Delsarte–Yudin bounds for 45 pure states on ℂP³ with the frame potential (1 − r²)⁷

N = 45 pure states of a system with 4 levels act as classical particles. Unit vectors x and y have the distance r = √(1 − |⟨x,y⟩|²). The energy E sums (1 − r²)⁷ over all 990 pairs, and E₀ is its minimum.

Bounds are rounded outwards (lower ones down, upper ones up). Gaps come from the printed bounds, and shares of the gap are rounded so that they add up.

With t = |⟨x,y⟩|², a pair has f(t) = t⁷. The zonal polynomials of ℂP³ are P₁ = (4t − 1)/3, P₂ = (15t² − 10t + 1)/6, P₃ = (56t³ − 63t² + 18t − 1)/10, P₄ = (210t⁴ − 336t³ + 168t² − 28t + 1)/15, … By the addition theorem, each structure factor S_k = 1 + (2/45) Σ_pairs P_k(t) is a sum of squares. For h = Σ c_k P_k,
E = 1012.5 c₀ − 22.5 h(1) + Σ_pairs (f − h) + 22.5 Σ_(k≥1) c_k S_k,
so E₀ ≥ 1012.5 c₀ − 22.5 h(1) if h ≤ f and c₁, c₂, … ≥ 0.

Where should h touch f? The uniform moments are ⟨t^j⟩ = 1/4, 1/10, 1/20, 1/35, … If S₁ to S_m vanished, a particle's 44 partners would have Σ t^j = 45⟨t^j⟩ − 1 = 41/4, 7/2, 5/4, 2/7, … up to j = m. Rule m, the Gauss or Radau quadrature for these sums, puts w partners at each root t of a polynomial. As f's derivatives are nonnegative, its Hermite interpolant there is an h ≤ f. Each has c_k ≥ 0, and proves E₀ ≥ 22.5 Σ w f. The last column is the rule's own 1 + Σ w P_(m+1)(t), which no real configuration can make negative. All entries are calculated from the unrounded t and w.
m | polynomial | t (w) | f(t) | lower bound | S_(m+1)
1 | 176t − 41 | 0.233 (44) | 3.723×10⁻⁵ | 0.036 | −2.8
2 | t(41t − 14) | 0 (13.98), 0.341 (30.02) | 0, 0.0005413 | 0.365 | −0.31
3 | 87t² − 34t + 1 | 0.032 (16.94), 0.359 (27.06) | 3.465×10⁻¹¹, 0.0007650 | 0.465 | 2.3
At m = 4, the rule has a root outside (0, 1). Rule 3 has S₅ = 0.70, S₆ = 0.57, S₇ = 1.4, S₈ = 0.94, S₉ = 0.94, and nothing negative up to k = 16, so by duality those degrees add nothing.

For an explicit h of degree 3, round the nodes to 0.05, 0.05, 0.35, 0.35 (doubled where h is tangent). Calculated unrounded and shown to 6 decimals (or to one digit where that would give 0), f's divided differences are
order 0: 8×10⁻¹⁰, 8×10⁻¹⁰, 0.000643, 0.000643
order 1: 1×10⁻⁷, 0.002145, 0.012868
order 2: 0.007148, 0.035744
order 3: 0.095319
h = 8×10⁻¹⁰ + (1×10⁻⁷)(t − 0.05) + 0.007148(t − 0.05)² + 0.095319(t − 0.05)²(t − 0.35)
= −0.000066 + 0.00286t − 0.035745t² + 0.095319t³
= 0.001841 + 0.01491 P₁ + 0.028595 P₂ + 0.017021 P₃.
Here f − h = (t − 0.05)²(t − 0.35)² f⁽⁴⁾(ξ)/24 ≥ 0, h(1) = 0.06237 and E₀ ≥ 0.46.

The best of 1000 numerical descents has, numerically, 9 kinds of site, with t from 0 to 0.486. Its verified energy gives 0.465 ≤ E₀ ≤ 0.591. Relative to the upper bound, the gap is 94% at degree 1, 38% at 2 and 21% at 3.

Of the remaining gap of 0.126, Σ (f − h) supplies 57.0% (all shares are uncertified, and from unrounded values). Here the trial's pairs are assigned to the relaxed optimum's nearest shell in t:
r | partners, relaxed | partners, trial | share of gap
0.801 | 27.1 | 25.33 | 40.1%
0.984 | 16.9 | 18.67 | 16.9%
The S_k supply 43.0%. Forbidding P_k at degree 3 adds the last column to the relative gap. A 0 means zero within the solvers' tolerance.
k | c_k | relaxed S_k | trial S_k | share of gap | loss
1 | 0.0155 | 0 | 0.0038 | 1.1% | 79%
2 | 0.0298 | 0 | 0.033 | 17.9% | 73%
3 | 0.0171 | 0 | 0.078 | 24.0% | 17%

No slack term can exceed the gap, so a ground state has every r ≥ 0.48 (by interval bounds on the last f − h; the trial's least is 0.717) and S₁ ≤ 0.126/(22.5c₁) ≤ 0.37.